The Hartree–Fock weight in 1,4-azaborine, from energy moments

1,4-Azaborine, C₄H₆BN, is the planar ring NH–CH–CH–BH–CH–CH, numbered 1 to 6 in that order. The ring atoms lie on a circle in the yz plane, with z pointing from its centre to N1 and numbers increasing from +z towards +y, and outside bonds are radial. Its bonds, and their symmetric copies, are N1–C2 = 1.36, C2–C3 = 1.37, C3–B4 = 1.53, N–H = 1.01, C–H = 1.09 and B–H = 1.19 Å. Ĥ is the Coulomb Hamiltonian of 6 π electrons (36 more are frozen) in 6 orbitals: π₁² π₂² π₃² of Hartree–Fock (RHF) in cc-pVDZ, and the 3 virtual π combinations closest to the STO-3G space. Its rounded integrals define a finite-basis problem, not the continuum one. Energies are in mEh, with totals counted from E(RHF) = −234.116 Eh. The Fock levels are π₁ −572 (58% on N1), π₂ −350 (28% each on C2 and C6), π₃ −321 (27% each on C3 and C5), π₄ 222 (44% on B4), π₅ 265 (28% each on C3 and C5) and π₆ 465 (37% on B4). Percentages are uncertified weights of orbitals on atoms and, below, of vectors in excitations i → a of the RHF determinant (only the largest are listed).

ψ is the lowest of 95 ¹A₁ states (in C₂v), with energy E₀. Bound w = |⟨Φ|ψ⟩|², for the RHF determinant Φ, from its Lanczos coefficients a_k (diagonal) and b_k, which encode its energy moments, and a sharp floor under the second level. Bounds are rounded outwards. Widths are taken from the printed bounds; other table entries, intermediate steps and diagnostics use unrounded values.

As exceptions, (V/D)², the share of the variance and the share of the slack come from the printed numbers.

The second ¹A₁ level (73% π₃ → π₄), rounded down, is β = 240. A verified Cholesky factorization of Ĥ − β plus a rank-one term proves that only ψ lies below it (this step needs the whole matrix, and is not timed below). So w is Φ's whole weight below 240. These are the heaviest excitations in ψ, each with the norm V and mean energy D of its part of ĤΦ, and the first-order weight (V/D)² (all uncertified):
excitation | coupling V | energy D | (V/D)² | weight in ψ
π₂² → π₅² | 78 | 745 | 0.011 | 0.010
π₂ π₃ → π₄ π₅ | 75 | 788 | 0.0091 | 0.0084
π₂ π₃ → π₅ π₆ | 73 | 1047 | 0.0049 | 0.0083
π₁ π₂ → π₄ π₅ | 56 | 940 | 0.0035 | 0.0053
π₃² → π₅² | 53 | 729 | 0.0053 | 0.0048

Their V² make up 56% of the variance, b₁² = 203.47². With a₁ = 0, Cantelli's inequality gives w ≥ 240²/(240² + 203.47²) ≈ 0.581. Next, a₂ = 879.44, so the Ritz values are 439.72 ∓ √(439.72² + 203.47²) = −44.79 and 924.23. As E₀ is below the first, averaging (Ĥ − 924.23)² in Φ gives w ≤ (203.47² + 924.23²)/969.02² ≈ 0.954 (Gauss). For the other side, the pivots of the Lanczos matrix minus β start from d₁ = −240, with d₂ = 879.44 − 240 + 203.47²/240 = 811.9. Closing the chain with a* = β + b₂²/d₂ = 240 + 338.99²/811.9 = 381.5 makes β an eigenvalue, with the levels −60.8, 240 and 1081.8 (Gauss–Radau) and the lowest eigenvector (1, −0.2990, 0.2291). No spectrum with these moments has less weight below β (Chebyshev–Markov–Stieltjes), so w ≥ 1/(1 + 0.2990² + 0.2291²) ≈ 0.875.

Repeating this for 7 steps (0.2 ms to find a_k and b_k), the lowest levels also enclose E₀ (Lehmann, Ritz). The last column uses the uncertified w = 0.94235:
k | a_k | b_k | d_k | a* | E₀ ≥ | E₀ ≤ | w ≥ | w ≤ | width/(1 − w)
1 | 0 | 203 | −240 | 68 | −172.5 | 0 | 0.581 | 1 | 7.3
2 | 879 | 339 | 812 | 382 | −60.9 | −44.7 | 0.875 | 0.954 | 1.4
3 | 1562 | 479 | 1181 | 435 | −50.0 | −48.3 | 0.933 | 0.945 | 0.21
4 | 1758 | 860 | 1323 | 799 | −49.04 | −48.66 | 0.9402 | 0.9431 | 0.050
5 | 2291 | 897 | 1493 | 779 | −48.827 | −48.745 | 0.94189 | 0.94263 | 0.013
6 | 1677 | 791 | 898 | 936 | −48.795 | −48.770 | 0.94219 | 0.94246 | 0.0047
7 | 1936 | 795 | 1000 | 872 | −48.7855 | −48.7786 | 0.942298 | 0.942383 | 0.0015

At k = 3, 78% of the slack is in the lower bound, whose spectrum puts 0.017 at 240. The true second level has 0.00014, and the heaviest excited levels have 0.0060 at 645 (18% π₃² → π₄²), 0.023 at 766 (30% π₂ π₃ → π₄ π₅) and 0.0091 at 769 (19% π₂ π₃ → π₅ π₆), uncertified. Lowering β to 96 or 9 would leave w ≥ 0.912 or 0.799. Knowing E₀ = −48.78 would give Eckart's w ≥ 240/288.78 ≈ 0.831, and Gordon's w ≤ 1/(1 + (48.78/203.47)²) ≈ 0.946, and then [0.9330, 0.9429] at k = 2, [0.9414, 0.9425] at k = 3 and [0.94214, 0.94240] at k = 4.